Weighted clusters for a Kitaev–Heisenberg-type model on the hyperhoneycomb lattice, K = (1, 1), J = 0.5

Spins 1/2 with Pauli matrices σ = (X, Y, Z) sit on the infinite hyperhoneycomb lattice (the three-coordinated net (10,3)-b). Its 3D cell has four sites (A1 to A4), and A4(1,0,−1) is A4 shifted by (1,0,−1) cells. Each cell's six bonds form two symmetry classes:
class 1, K₁ = 1: x-bonds A1–A4, A2–A3 (making dimers)
class 2, K₂ = 1: y-bonds A1–A2, A3–A4(1,0,−1); z-bonds A1–A2(0,1,0), A3–A4(0,0,−1) (making chains)
H = Σ K σᵞᵢσᵞⱼ + J Σ σᵢ·σⱼ counts each bond once, with J = 0.5. Here γ is the bond's own axis. Bound the ground-state energy per site, e.

Bounds are rounded outwards (lower ones down, upper ones up). Unless stated otherwise, gaps and percentages come from the printed numbers.

Let k₁, k₂ be the means of ⟨σᵞσᵞ⟩ over each class and c₁, c₂ those of ⟨σ·σ⟩ over each class. Then e = 0.5 k₁ + k₂ + 0.25 c₁ + 0.5 c₂. A symmetry that permutes the bonds' axes permutes X, Y and Z with them, by a rotation that includes time reversal if the permutation is odd. One bond is diagonal in Bell states, with levels −2.5, −0.5, 1.5, 1.5. Term by term, e ≥ −(3/2) × 2.5 = −3.7500.

Any state bounds e from above. These repeat a unit along the given cell vectors, perhaps with commuting or disjoint gates on top, so that interval arithmetic can evaluate them on the infinite lattice.
optimized unit | repeated by | e ≤
four unentangled spins | (1,0,0) (0,1,0) (0,0,1) | −1.25 + 10⁻⁶
four spins with 6 commuting gates exp(−iθSᶻSᶻ), one a bond, in local axes | (1,0,0) (0,1,0) (0,0,1) | −1.7382
one 16-site cluster | (2,0,−1) (1,1,0) (1,−1,1) | −1.6825
one 16-site cluster joined by four 4-site gates | (2,0,−1) (1,1,0) (1,−1,1) | −1.7938

For Anderson's cluster bound, spread one cell's total couplings, 2 for k₁, 4 for k₂, 1 for c₁ and 2 for c₂, over the matching terms in a cluster, to make an operator W. Averaged over its symmetry copies, ⟨W⟩ = 4e in the ground state, so e ≥ λ/4 for its lowest eigenvalue λ. The weights can be tuned, and other terms added with weights that cancel over equivalent places, since neither changes that average. These are five of 34 clusters tried with tuned weights, each the best trade-off of bound and simplicity in its size range, except IV, picked as a weaker contrast:
I, a class-1 bond with its four neighbours: A1, A4, A2, A2(0,1,0), A3(0,0,1), A3(−1,0,1)
II, A1 with its three neighbours and four further sites: A1, A4, A2, A2(0,1,0), A3, A3(0,1,0), A1(0,1,0), A1(0,−1,0)
III, A1 with its three neighbours and six further sites: A1, A4, A2, A2(0,1,0), A3, A3(0,1,0), A3(0,0,1), A3(−1,0,1), A1(0,1,0), A1(0,−1,0)
IV, a class-1 bond with its four neighbours and four further sites: A1, A4, A2, A2(0,1,0), A3(0,0,1), A3(−1,0,1), A1(0,1,0), A1(0,−1,0), A4(1,0,0), A4(−1,0,0)
V, A1 with its three neighbours and eight further sites: A1, A4, A2, A2(0,1,0), A3, A3(0,1,0), A3(0,0,1), A3(−1,0,1), A1(0,1,0), A1(0,−1,0), A4(1,0,0), A4(−1,0,0)

The table has certified lower bounds on e, with the number of free weights in brackets. The gap is from a row's best bound to the best trial state's energy, relative to that energy's magnitude, 1.7938.
cluster | sites | bonds by class | equal weights | tuned weights | added pair terms | added four-site terms | gap | seconds
I | 6 | 1+4 | −2.0976 | none free | none free | none free | 17% | <0.1
II | 8 | 3+4 | −2.1059 | −2.0184 (4) | −1.9958 (20) | not run | 11% | 0.3
III | 10 | 3+6 | −2.0370 | −1.9571 (6) | −1.9150 (30) | not run | 6.8% | 1
IV | 10 | 1+8 | −2.5813 | −2.0435 (2) | −1.9893 (7) | not run | 11% | 0.6
V | 12 | 3+8 | −2.2094 | −1.9551 (8) | −1.9132 (52) | not run | 6.7% | 10
On V, tuned weights close 61% of the gap from −2.2094 and added pair terms 10%.

Number the sites of III from 1 to 10. Each row's terms share its weight evenly.
for | terms | equal weight | mean in a ground state of that W | tuned weight
k₁ | 1–2 | 2/3 | −0.426 | 1.2
k₁ | 3–5, 4–6 | 4/3 | −0.621 | 0.8
k₂ | 1–3, 1–4 | 4/3 | −0.426 | 2.4
k₂ | 2–7, 2–8 | 4/3 | −0.621 | 0.8
k₂ | 3–10, 4–9 | 4/3 | −0.621 | 0.8
c₁ | 1–2 | 1/3 | −1.218 | 0.6
c₁ | 3–5, 4–6 | 2/3 | −1.796 | 0.4
c₂ | 1–3, 1–4 | 2/3 | −1.218 | 1.2
c₂ | 2–7, 2–8 | 2/3 | −1.796 | 0.4
c₂ | 3–10, 4–9 | 2/3 | −1.796 | 0.4
Equal weights let c₂ be −1.796 on 2–7 but −1.218 on the equivalent 1–3. Tuning gives these two terms the weights 0.20 and 0.60, and both means become −1.534 in a mixture of the tuned W's lowest states. With these rounded weights, interval Cholesky factorization proves W ≥ −7.8299, so e ≥ −1.9575. The table's −1.9571 comes from a separate certificate, with the weights tuned to seven decimals.

That optimum still tells apart operators that the lattice makes equivalent. Added terms equalize the sets (a), (b) and (c) in turn, each the best of up to four tried, using six of the 24 further free weights.
set | added terms | mean just before its turn | weight
(a) | Y₁Y₉, Z₁Z₁₀ | 0.269 | −0.318
(a) | Y₁Y₁₀, Z₁Z₉ | 0.258 | −0.375
(a) | Y₃Y₄, Z₃Z₄ | 0.275 | 0.165
(a) | Y₇Y₈, Z₇Z₈ | 0.386 | 0.528
(b) | X₁X₉, X₁X₁₀ | 0.216 | −0.305
(b) | X₃X₄ | 0.227 | 0.097
(b) | X₇X₈ | 0.382 | 0.208
(c) | Y₃Y₇, Z₄Z₈ | −0.195 | 0.207
(c) | Y₄Y₈, Z₃Z₇ | −0.324 | −0.207
The ten earlier weights are now 1.236, 0.764, 1.995, 1.052, 0.953, 0.672, 0.328, 1.193, 0.579, 0.228. With this rounding, W ≥ −7.7737, so e ≥ −1.9435, a gain of 0.014. With unrounded weights, the three steps bring 21%, 49% and 30% of the gain. The table's −1.9150 comes from a separate certificate, with all 30 free weights tuned to seven decimals.

The best lower bound is the table's entry for V with added pair terms, whose certificate isn't printed. So −1.9132 ≤ e ≤ −1.7938, which is 0.5438 to 0.6632 below the unentangled state's −1.25. Diagonalizing 16 sites with periods (2,0,0) (1,1,−1) (0,2,0) gives an uncertified −1.9489, which the lower bound rules out for the infinite lattice.
uncertified mean | optimum of cluster V | best trial state | difference × coefficient in e
k₁ | −0.5228 | −0.4114 | 0.0557
k₂ | −0.5216 | −0.5238 | −0.0022
c₁ | −1.5041 | −1.5241 | −0.0050
c₂ | −1.5083 | −1.3665 | 0.0709
The last column adds up to 0.1194, which is cluster V's gap.

Retuning cluster III, without added terms, at other values of J gives these bounds, beside its uncertified means:
J | e ≥ | k₁ | k₂ | c₁ | c₂
−0.1 | −0.8800 | −0.55 | −0.54 | 0.42 | 0.42
0.1 | −1.0436 | −0.55 | −0.55 | −1.51 | −1.50
0.3 | −1.4981 | −0.54 | −0.54 | −1.52 | −1.52
0.7 | −2.4183 | −0.53 | −0.53 | −1.54 | −1.54
0.9 | −2.8805 | −0.53 | −0.53 | −1.54 | −1.54
1.3 | −3.8067 | −0.53 | −0.53 | −1.54 | −1.54
Used as a trial state at another J, the original ground state has energy e + (0.5 c₁ + c₂)(J − 0.5), which can't be below that row's bound. Since e ≤ −1.7938, J = 1.3 gives 0.5 c₁ + c₂ ≥ (−3.8067 + 1.7938)/0.8 ≥ −2.517 and J = 0.1 gives 0.5 c₁ + c₂ ≤ (−1.0436 + 1.7938)/(−0.4) ≤ −1.875.